Euler–Rayleigh sums for a confined well on the line

(a) A particle on the line is kept in |x| < 1, with ∂ψ/∂n = −2ψ at |x| = 1. It has H = p² − λv, with ħ = 1 and v = 3 − |x|. Enclose the coupling λ₁ above which it has a negative level. Also bound the next such coupling λ₂ with the same symmetry.
(b) As in (a), with v = 3 − x².
(c) As in (a), with v = 3 − |x|³.

Bounds are rounded outwards (lower ones down, upper ones up). Gaps and percentages come from the rounded numbers as printed.

(a) The lowest state f is even, so work on 0 < x < 1. The wall sets f′(1) = −2f(1). The regular solution of −f″ = λvf is Σ(−λ)ᵏfₖ, with f₀ = 1, and each xⁿ in vfₖ puts xⁿ⁺²/((n + 1)(n + 2)) into fₖ₊₁. With cₖ = fₖ(1) + fₖ′(1)/2, Σ(−λ)ᵏcₖ is entire of order ½ and equals Π(1 − λ/λⱼ). Newton's identities give sₖ = Σλⱼ⁻ᵏ, and sₖ^(−1/k) < λ₁ < sₖ₋₁/sₖ.

Order 1:
  f₁ = 3x²/2 − x³/6
  c₁ = 3 − 5/12 = 31/12
  s₁ = c₁ = 31/12
so λ₁ ≥ 0.387.

Order 2:
  f₂ = 3x⁴/8 − x⁵/10 + x⁶/180
  c₂ = 9/8 − 7/20 + 1/45 = 287/360
  s₂ = c₁s₁ − 2c₂ = 961/144 − 287/180 = 1219/240
so λ₁ ≥ 0.4437 and λ₁ ≤ 0.5087.

Order 3:
  f₃ = 3x⁶/80 − 9x⁷/560 + x⁸/480 − x⁹/12960
  c₃ = 3/20 − 81/1120 + 1/96 − 11/25920 = 15907/181440
  s₃ = c₁s₂ − c₂s₁ + 3c₃ = 37789/2880 − 8897/4320 + 15907/60480 = 38051/3360
so λ₁ ≥ 0.445305 and λ₁ ≤ 0.448504.

Order 4:
  f₄ = 9x⁸/4480 − x⁹/840 + x¹⁰/4032 − x¹¹/47520 + x¹²/1710720
  c₄ = 9/896 − 11/1680 + 1/672 − 13/95040 + 7/1710720 = 14527/2993760
  s₄ = c₁s₃ − c₂s₂ + c₃s₁ − 4c₄ = 1179581/40320 − 349853/86400 + 493117/2177280 − 14527/748440 = 12523689/492800
so λ₁ ≥ 0.4453839 and λ₁ ≤ 0.4456206.

So 0.4453839 ≤ λ₁ ≤ 0.4456206, a gap of 0.053% of λ₁ itself. Numerically (uncertified) λ₁ ≈ 0.44538902. On the same scale the lower bounds 0.3870000, 0.4437000, 0.4453050 and 0.4453839 miss it by 13%, 0.38%, 0.019% and 0.0011%, and the upper bounds 0.5087000, 0.4485040 and 0.4456206 by 14%, 0.70% and 0.052%.

Removing the first term from s₂, which works best, gives λ₂ ≥ (1219/240 − 1/0.4456206²)^(−1/2) ≥ 4.8, against about 5.45 (uncertified).

(b) Order 1:
  f₁ = 3x²/2 − x⁴/12
  c₁ = 3 − 1/4 = 11/4
  s₁ = c₁ = 11/4
so λ₁ ≥ 0.3636.

Order 2:
  f₂ = 3x⁴/8 − 7x⁶/120 + x⁸/672
  c₂ = 9/8 − 7/30 + 5/672 = 1007/1120
  s₂ = c₁s₁ − 2c₂ = 121/16 − 1007/560 = 807/140
so λ₁ ≥ 0.4165 and λ₁ ≤ 0.4771.

Order 3:
  f₃ = 3x⁶/80 − 11x⁸/1120 + 211x¹⁰/302400 − x¹²/88704
  c₃ = 3/20 − 11/224 + 211/50400 − 1/12672 = 232849/2217600
  s₃ = c₁s₂ − c₂s₁ + 3c₃ = 8877/560 − 11077/4480 + 232849/739200 = 45191/3300
so λ₁ ≥ 0.417978 and λ₁ ≤ 0.420928.

So 0.417978 ≤ λ₁ ≤ 0.420928, a gap of 0.71% of λ₁ itself. Numerically (uncertified) λ₁ ≈ 0.4180550. On the same scale the lower bounds 0.363600, 0.416500 and 0.417978 miss it by 13%, 0.37% and 0.018%, and the upper bounds 0.477100 and 0.420928 by 14% and 0.69%.

Removing the first term from s₂, which works best, gives λ₂ ≥ (807/140 − 1/0.420928²)^(−1/2) ≥ 2.8, against about 5.16 (uncertified).

(c) Order 1:
  f₁ = 3x²/2 − x⁵/20
  c₁ = 3 − 7/40 = 113/40
  s₁ = c₁ = 113/40
so λ₁ ≥ 0.3539.

Order 2:
  f₂ = 3x⁴/8 − 11x⁷/280 + x¹⁰/1800
  c₂ = 9/8 − 99/560 + 1/300 = 7993/8400
  s₂ = c₁s₁ − 2c₂ = 12769/1600 − 7993/4200 = 40841/6720
so λ₁ ≥ 0.4056 and λ₁ ≤ 0.4649.

Order 3:
  f₃ = 3x⁶/80 − 23x⁹/3360 + 43x¹²/138600 − x¹⁵/378000
  c₃ = 3/20 − 253/6720 + 43/19800 − 17/756000 = 272053/2376000
  s₃ = c₁s₂ − c₂s₁ + 3c₃ = 4615033/268800 − 903209/336000 + 272053/792000 = 26299673/1774080
so λ₁ ≥ 0.407074 and λ₁ ≤ 0.409968.

So 0.407074 ≤ λ₁ ≤ 0.409968, a gap of 0.71% of λ₁ itself. Numerically (uncertified) λ₁ ≈ 0.4071502. On the same scale the lower bounds 0.353900, 0.405600 and 0.407074 miss it by 13%, 0.38% and 0.019%, and the upper bounds 0.464900 and 0.409968 by 14% and 0.69%.

Removing the first term from s₂, which works best, gives λ₂ ≥ (40841/6720 − 1/0.409968²)^(−1/2) ≥ 2.7, against about 5.01 (uncertified).